Enclosing the natural occupation numbers of maleimide

Maleimide, C₄H₃NO₂, is the planar ring NH–C(O)–CH–CH–C(O), numbered 1 to 5 in that order, with O6 on C2 and O7 on C5. The ring atoms lie on a circle in the yz plane, with z pointing from its centre to N1 and numbers increasing from +z towards +y, and outside bonds are radial. Its bonds, and their symmetric copies, are N1–C2 = 1.40, C2–C3 = 1.50, C3–C4 = 1.35, C2–O6 = 1.21, N–H = 1.01 and C–H = 1.09 Å. Ĥ is the Coulomb Hamiltonian of 8 π electrons (42 more are frozen) in 7 orbitals: π₁² π₂² π₃² π₄² of Hartree–Fock (RHF) in cc-pVDZ, and the 3 virtual π combinations closest to the STO-3G space. Its rounded integrals define a finite-basis problem, not the continuum one. Energies are in mEh, with totals counted from E(RHF) = −357.433 Eh. The Fock levels are π₁ −644 (30% on N1), π₂ −551 (31% each on O6 and O7), π₃ −433 (54% on N1), π₄ −422 (42% each on C3 and C4), π₅ 111 (21% each on C3 and C4), π₆ 313 (30% each on C2 and C5) and π₇ 340 (28% each on C3 and C4). Percentages are uncertified weights of orbitals on atoms and, below, of vectors in excitations i → a of the RHF determinant (only the largest are listed).

ψ is the lowest of 254 ¹A₁ states (in C₂v), and n₁ ≥ … ≥ n₇ are the eigenvalues of its spin-summed one-electron density matrix. Given sharp floors L under its energy and β under the next level, bound them from the energies E and occupations of trial states φ: the normalized Møller–Plesset wavefunctions through a given order. Bounds are rounded outwards. Widths are taken from the printed bounds; other table entries, intermediate steps and diagnostics use unrounded values.

As an exception, sums of occupations come from their rounded bounds. The margin (±) from Weyl's inequality is rounded up.

The second ¹A₁ level (33% π₂ → π₅), rounded down, is β = 297. A verified Cholesky factorization of Ĥ − β plus a rank-one term proves that only ψ lies below it (this step needs the whole matrix, and is not timed below). A converged Temple bound gives L ≈ −75.258. By Eckart, the angle between φ and ψ has sin²θ ≤ (E − L)/(β − L). Half of any orbital's occupation is a probability, sin²α, and no measurement separates two states by more than their angle, so α moves by at most θ. By min–max this holds for each n_k.

Order 2 lies 3.4887 above L, so θ ≤ arcsin √(3.4887/372.258) < 0.09697. Its n₅ = 0.0597 has α = 0.1736, so ψ's lies between 2 sin²(0.1736 − θ) and 2 sin²(0.1736 + θ), in [0.011, 0.143]. Its n₄ = 1.9524 has α = 1.4160, so ψ's lies between 2 sin²(1.4160 − θ) and 2 sin²(1.4160 + θ), in [1.875, 1.994]. Weyl's inequality with the trace distance gives only n₅ = 0.0597 ± 0.194, which does not even prove it positive. The last column divides by the uncertified true n₅ = 0.0918.
φ | dimension | ms to find φ | E − L | θ ≤ | true θ (uncertified) | n₄ of φ | of ψ | n₅ of φ | of ψ | width/n₅
RHF | 1 | <0.1 | 75.3 | 0.467 | 0.30 | 2 | [1.595, 2] | 0 | [0, 0.405] | 4.4
order 1 | 49 | 0.1 | 14.7 | 0.201 | 0.15 | 1.9768 | [1.816, 2] | 0.0300 | [0, 0.202] | 2.2
order 2 | 218 | 0.1 | 3.49 | 0.0970 | 0.072 | 1.9524 | [1.875, 1.994] | 0.0597 | [0.011, 0.143] | 1.4
order 3 | 254 | 0.2 | 0.887 | 0.0489 | 0.035 | 1.9377 | [1.899, 1.968] | 0.0768 | [0.043, 0.119] | 0.83
order 4 | 254 | 0.2 | 0.232 | 0.0250 | 0.017 | 1.9301 | [1.910, 1.948] | 0.0853 | [0.066, 0.107] | 0.45
order 6 | 254 | 0.2 | 0.0155 | 0.00647 | 0.0043 | 1.9248 | [1.9198, 1.9297] | 0.0908 | [0.085, 0.097] | 0.13
order 8 | 254 | 0.3 | 0.000994 | 0.00164 | 0.0011 | 1.9238 | [1.9225, 1.9251] | 0.0917 | [0.0903, 0.0932] | 0.032

With order 8's θ ≤ 0.00164:
occupation | φ's natural orbital | in φ | α | in ψ
n₁ | 56% π₁ | 1.9947 | 1.5193 | [1.99436, 1.99504]
n₂ | 100% π₂ | 1.9535 | 1.4178 | [1.9525, 1.9546]
n₃ | 55% π₃ | 1.9512 | 1.4140 | [1.9502, 1.9523]
n₄ | 97% π₄ | 1.9238 | 1.3743 | [1.9225, 1.9251]
n₅ | 98% π₅ | 0.0917 | 0.2159 | [0.0903, 0.0932]
n₆ | 98% π₇ | 0.0447 | 0.1501 | [0.0437, 0.0457]
n₇ | 100% π₆ | 0.0403 | 0.1424 | [0.0393, 0.0412]

The weak occupations, from n₅ on, add up to [0.1733, 0.1801], while 8 less the others gives [0.1729, 0.1805]. Between 0.02 and 1.98, a common rule for choosing active orbitals, lie n₂ to n₇, and provably no others. Lowering L by 0.1 would widen n₅ to [0.078, 0.107], by 1 to [0.053, 0.140] and by 10 to [0.005, 0.273].